Ground-state positivity for a cluster–Ising model on a tree of six sites

Each site has a spin ½ with Pauli matrices X, Y, Z, and a string is a product of these. Without a trial state, bound ⟨O⟩ from below in every ground state, for
  (a) H = −X₁Z₂ − 4Z₁X₂Z₃Z₄ − Z₂X₃ − 4Z₂X₄Z₅Z₆ − Z₄X₅ − Z₄X₆ − Z₁Z₂ − Z₂Z₃ − 3Z₂Z₄ − Z₄Z₅ − Z₄Z₆
    O = Z₄X₆
  (b) H = −2X₁Z₂ − Z₁X₂Z₃Z₄ − 2Z₂X₃ − Z₂X₄Z₅Z₆ − 2Z₄X₅ − 2Z₄X₆ − 2Z₁Z₂ − 2Z₂Z₃ + Z₂Z₄ − 2Z₄Z₅ − 2Z₄Z₆
    O = Z₁Z₂

Lower bounds are rounded down. Percentages come from the rounded numbers as printed.

(a) No operator A can lower a ground state's energy E₀, so ⟨A†[H, A]⟩ = ⟨A†(H − E₀)A⟩ ≥ 0. Write Re for the Hermitian part. Squares have nonnegative means in any state. A commutator with H has mean 0 in any eigenstate. Take
  A₁ = 16Z₆ − 12iZ₄Y₆ − Z₄
    [H, A₁] = −8iZ₂Y₄Z₅Z₆ + 32iZ₄Y₆ − 24Z₆ + 24X₆
    Re(A₁†[H, A₁]) = −768 + 8Z₂X₄Z₅Z₆ + 776Z₄X₆ + 312Z₄Z₆ + 96Z₂X₄Z₅X₆
  A₂ = 4Z₄Z₆ − iY₆ − 2iZ₂Y₄Z₅
    [H, A₂] = 32iZ₂Y₄Z₅ + 12Z₂X₄Z₅X₆ − 18Z₄Z₆ + 8iY₆ + 12X₄Z₅ + 4Z₂X₄ + 2Z₄X₆ + 4Z₂X₄Z₅Z₆
    Re(A₂†[H, A₂]) = −144 + 176Z₂X₄Z₅Z₆ − 96Z₂Y₄Z₅Y₆ + 74Z₄X₆ + 24Z₂Z₄ + 8Z₄Z₅ + 10Z₄Z₆ − 8Z₂X₄Z₅X₆
  A₃ = 7 − 2Z₄X₆ − 3Z₂X₄Z₅Z₆ − 7Z₄Z₆ + Z₂Y₄Z₅Y₆ + 4iY₆
    A₃†A₃ = 128 − 90Z₄X₆ − 46Z₂X₄Z₅Z₆ − 82Z₄Z₆ + 26Z₂Y₄Z₅Y₆ − 10Z₂X₄Z₅X₆
  i[H, Y₆]/2 = −4Z₂X₄Z₅X₆ + Z₄Z₆ − Z₄X₆, whose mean is 0
Let W = Re(A₁†[H, A₁]) + Re(A₂†[H, A₂]) + 4A₃†A₃ + 12(i[H, Y₆]/2), and compare it with O term by term:
operator | coefficient in W | in 478·O
Z₄X₆ | 776 + 74 + 4·(−90) + 12·(−1) = 478 | 478
Z₂X₄Z₅Z₆ | 8 + 176 + 4·(−46) = 0 | 0
Z₄Z₆ | 312 + 10 + 4·(−82) + 12 = 6 | 0
Z₂X₄Z₅X₆ | 96 − 8 + 4·(−10) + 12·(−4) = 0 | 0
Z₂Y₄Z₅Y₆ | −96 + 4·26 = 8 | 0
Z₂Z₄ | 24 | 0
Z₄Z₅ | 8 | 0
1 | −768 − 144 + 4·128 = −400 | 0
So 478·O = W + 400 − 6Z₄Z₆ − 8Z₂Y₄Z₅Y₆ − 24Z₂Z₄ − 8Z₄Z₅. As ⟨W⟩ ≥ 0 and no string's mean exceeds 1 in size, ⟨O⟩ ≥ (400 − 6 − 8 − 24 − 8)/478 = 177/239 ≥ 0.7405.

Numerically (uncertified) the mean is 0.959, of which the bound proves 77%.

(b) Take
  A₁ = 4Y₁ − 8iX₁Z₂ − iZ₁Z₂
    [H, A₁] = −16iZ₁Z₂ − 28Y₁ + 8iX₁X₂Z₃Z₄ + 2Y₂Z₃Z₄ + 16iX₁Z₂
    Re(A₁†[H, A₁]) = −224 + 36X₁Z₂ + 34Z₁X₂Z₃Z₄ + 16Y₁Y₂Z₃Z₄ + 288Z₁Z₂ + 16X₁X₂Z₃Z₄
  i[H, Y₁]/2 = 2Z₁Z₂ − X₁X₂Z₃Z₄ − 2X₁Z₂, whose mean is 0
Let W = Re(A₁†[H, A₁]) + 16(i[H, Y₁]/2):
operator | in W | in 320·O
Z₁Z₂ | 288 + 16·2 = 320 | 320
X₁Z₂ | 36 + 16·(−2) = 4 | 0
Z₁X₂Z₃Z₄ | 34 | 0
Y₁Y₂Z₃Z₄ | 16 | 0
X₁X₂Z₃Z₄ | 16 + 16·(−1) = 0 | 0
1 | −224 | 0
So 320·O = W + 224 − 4X₁Z₂ − 34Z₁X₂Z₃Z₄ − 16Y₁Y₂Z₃Z₄. Thus ⟨O⟩ ≥ (224 − 4 − 34 − 16)/320 = 17/32 ≥ 0.5312.

Numerically the mean is 0.621, of which the bound proves 86%.